A band-filling lower bound for the attractive Hubbard model on the square tube at n = 3/8

Spin-½ electrons move on an infinite one-dimensional lattice with sites A, B, C and D in each cell. Each cell's bonds, with the far end's cell offset in brackets, are of two types:
  α (legs): A–A(1), B–B(1), C–C(1), D–D(1)
  β (rungs): A–B, A–D, B–C, C–D
Each site has four bonds.

  H = −Σ_bonds t T_ij + Σ_sites U d_i,

with T_ij = Σ_σ (c†_iσ c_jσ + h.c.), n_i = n_i↑ + n_i↓ and d_i = n_i↑ n_i↓. Here t = 1 and U = −1. There are n = 3/8 electrons per site, or 3/2 per cell, and e is the ground-state energy per site. How well does Pauli's principle for the Hubbard operators bound e?

Bounds are rounded outwards (lower ones down, upper ones up). Gaps and percentages come from the printed numbers.

All sites are equivalent, so a ground state averaged over lattice symmetries and spin rotations has ⟨n_iσ⟩ = 3/16. Split c_σ into ξ_σ = c_σ(1 − n_−σ) and η_σ = c_σ n_−σ. Their mean anticommutators are 13/16 and 3/16, with no cross term. On a site Σ_σ η†η = 2d and ξ†η = 0, so for any μ and λ, H − μN is a quadratic form in (ξ, η). Each level ε of the hopping matrix gives it the block [[ε − μ, ε − λ], [ε − λ, ε − μ − 0.5]]. Since 0 ≤ A†A ≤ {A, A†} for any sum A of these operators, the matching block of occupations lies between 0 and diag(13/16, 3/16). Its least energy f is the sum of the negative eigenvalues of that diagonal matrix times the form's block. They solve E² − τE + D = 0, with τ the product's trace and D its determinant. With both spins,
  e ≥ 0.375μ + 2 avg f(ε),
where avg is the mean over the levels.

At wave number k the levels solve ε⁴ + (8 cos k)ε³ + (8 + 12 cos 2k)ε² + (8 cos k + 8 cos 3k)ε − 2 + 2 cos 4k = 0. Let w sum the products of t over the walks of j steps from A to each site. By j:
    1: 1 on A(−1), B, D, A(1). Σw² = 4.
    2: 4 on A; 2 on B(−1), D(−1), C, B(1), D(1); 1 on A(−2), A(2). Σw² = 38.
    3: 10 on B, D; 9 on A(−1), A(1); 6 on C(−1), C(1); 3 on B(−2), D(−2), B(2), D(2); 1 on A(−3), A(3). Σw² = 472.
    4: 38 on A; 32 on C; 28 on B(−1), D(−1), B(1), D(1); 16 on A(−2), A(2); 12 on C(−2), C(2); 4 on B(−3), D(−3), B(3), D(3); 1 on A(−4), A(4). Σw² = 6470.
    5: 126 on B, D; 110 on A(−1), A(1); 100 on C(−1), C(1); 60 on B(−2), D(−2), B(2), D(2); 25 on A(−3), A(3); 20 on C(−3), C(3); 5 on B(−4), D(−4), B(4), D(4); 1 on A(−5), A(5). Σw² = 92504.
    6: 472 on A; 452 on C; 396 on 4 sites; 255 on A(−2), A(2); 240 on C(−2), C(2); 110 on 4 sites; 36 on A(−4), A(4); 30 on C(−4), C(4); 6 on 4 sites; 1 on A(−6), A(6). Σw² = 1352540.
The moment M_j = avg ε^j is (−1)^j w at the start, and M_2j = Σw². So M_2 = 4, M_4 = 38, M_6 = 472 and M_8 = 6470, and odd ones vanish.

A site's |t| add up to 4, so x = ε/4 lies in [−1, 1], and any polynomial p(x) ≤ f there gives a bound. It suffices that p ≤ 0, p ≤ τ and p² − τp + D ≥ 0, which exact root isolation confirms. The mean of x^j is M_j/4^j.
  μ = −3.7, λ = −3.5: τ = ε + 3.60625, D = −(39/2560)ε − 1599/25600, p = −0.242x² + 0.123x − 0.033, and −1.3875 + 2(−0.033 − 0.242 × 0.25) gives e ≥ −1.5745.
  μ = −2.3, λ = −2: τ = ε + 2.20625, D = (39/2560)ε + 273/12800, p = −0.731x⁴ + 1.039x³ − 0.33x² − 0.028x − 0.001, and −0.8625 + 2(−0.001 − 0.33 × 0.25 − 0.731 × 19/128) gives e ≥ −1.2466.
  μ = −2, λ = −1.7: τ = ε + 1.90625, D = (39/2560)ε + 429/25600, p = 1.797x⁶ − 0.707x⁵ − 2.865x⁴ + 1.878x³ + 0.021x² − 0.114x − 0.011, and −0.75 + 2(−0.011 + 0.021 × 0.25 − 2.865 × 19/128 + 1.797 × 59/512) gives e ≥ −1.1979.
For the last, with each entry rounded from its exact value:
ε | τ | D | roots | f | p
−4 | −2.094 | −0.044 | −2.115, 0.021 | −2.115 | −2.115
−3 | −1.094 | −0.029 | −1.120, 0.026 | −1.120 | −1.125
−2 | −0.094 | −0.014 | −0.173, 0.079 | −0.173 | −0.312
−1 | 0.906 | 0.002 | 0.002, 0.905 | 0 | −0.021
0 | 1.906 | 0.017 | 0.009, 1.897 | 0 | −0.011
1 | 2.906 | 0.032 | 0.011, 2.895 | 0 | −0.020
2 | 3.906 | 0.047 | 0.012, 3.894 | 0 | −0.001
3 | 4.906 | 0.062 | 0.013, 4.893 | 0 | −0.047
4 | 5.906 | 0.078 | 0.013, 5.893 | 0 | −0.001

Upper bounds come from trial states. Uncorrelated sites, filled at random so as to minimize just the on-site terms, have energy −0.1875. A BCS state (on-site pair amplitudes up to 0.04) gives e ≤ −1.0979. Matrix-product states of bond dimension 16, 40 and 100 give e ≤ −1.0248, −1.0658 and −1.0794. A gap is the distance from a lower bound to −1.0979, relative to the energy −0.1875 + 1.0979 = 0.9104 gained over the uncorrelated sites.

Higher degrees use longer walks:
highest degree allowed | μ | λ | lower bound | gap | seconds
2 | −3.7 | −3.5 | −1.5745 | 52% | 0.3
4 | −2.3 | −2 | −1.2466 | 16% | 0.3
6 | −2 | −1.7 | −1.1979 | 11% | 0.3
8 | −2.14 | −1.87 | −1.1744 | 8.4% | 0.4
12 | −1.96 | −1.69 | −1.1430 | 5.0% | 0.5
16 | −1.97 | −1.7 | −1.1322 | 3.8% | 0.6
24 | −1.96 | −1.69 | −1.1248 | 3.0% | 1

Bounding the two parts of H separately gives −1.0733 for the free band (at degree 24) and −0.1875 for the on-site term, or −1.2608 together, a gap of 18%. The table's last row closes 83% of that. With λ = μ, so that no multiple of ξ†η = 0 is added to H − μ Σ c†c, degree 24 gives −1.2339 in place of −1.1248.

Anderson's bound instead spreads one cell of H − μN over equivalent terms of an operator h on the sites A0 A1 B1 C1 D1 A2, numbered from 1, and takes its lowest level over all particle numbers. Sites are named by position, so B1 is site B of cell 1. The best weights, at μ = −2.52, round to
  h = −4(T_12 + T_26)/2 − 2.64(T_23 + T_25)/2 − 1.36(T_34 + T_45)/2 − 0.71(d_1 + d_6)/2 − 2.38 d_2 − 1.09(d_3 + d_5)/2 + 0.18 d_4 + 2.09(n_1 + n_6)/2 + 5.77 n_2 + 1.79(n_3 + n_5)/2 + 0.43 n_4.
With 0, 1, 2, … electrons the lowest levels are about 0.00, −0.99, −2.111, −2.114, −2.116, −1.36, −0.88, 0.04, 0.78, 2.14, 3.51, 10.49, 16.16. The proved minimum gives e ≥ [−2.1163 − 2.52 × 1.5]/4 ≥ −1.4741. A separate certificate, not shown, has less rounded coefficients, and its own minimum over all particle numbers gives −1.4730.
Below, n varies, and new upper bounds are from mean-field states.
n | separate parts | degree 24 | cluster | upper bound
1/4 | −0.9489 | −0.8477 | −1.0229 | −0.8339
3/8 | −1.2608 | −1.1248 | −1.4730 | −1.0979
1/2 | −1.5379 | −1.3710 | −1.7561 | −1.3411
3/4 | −1.9497 | −1.7421 | −2.0906 | −1.7049
1 | −2.1529 | −1.9362 | −2.2656 | −1.8874
The cluster never beats the degree-24 bound here.

Result: −1.1248 ≤ e ≤ −1.0979, a gap of 3.0%. The lower bound comes from band filling at degree 24, by a separate certificate that is not shown.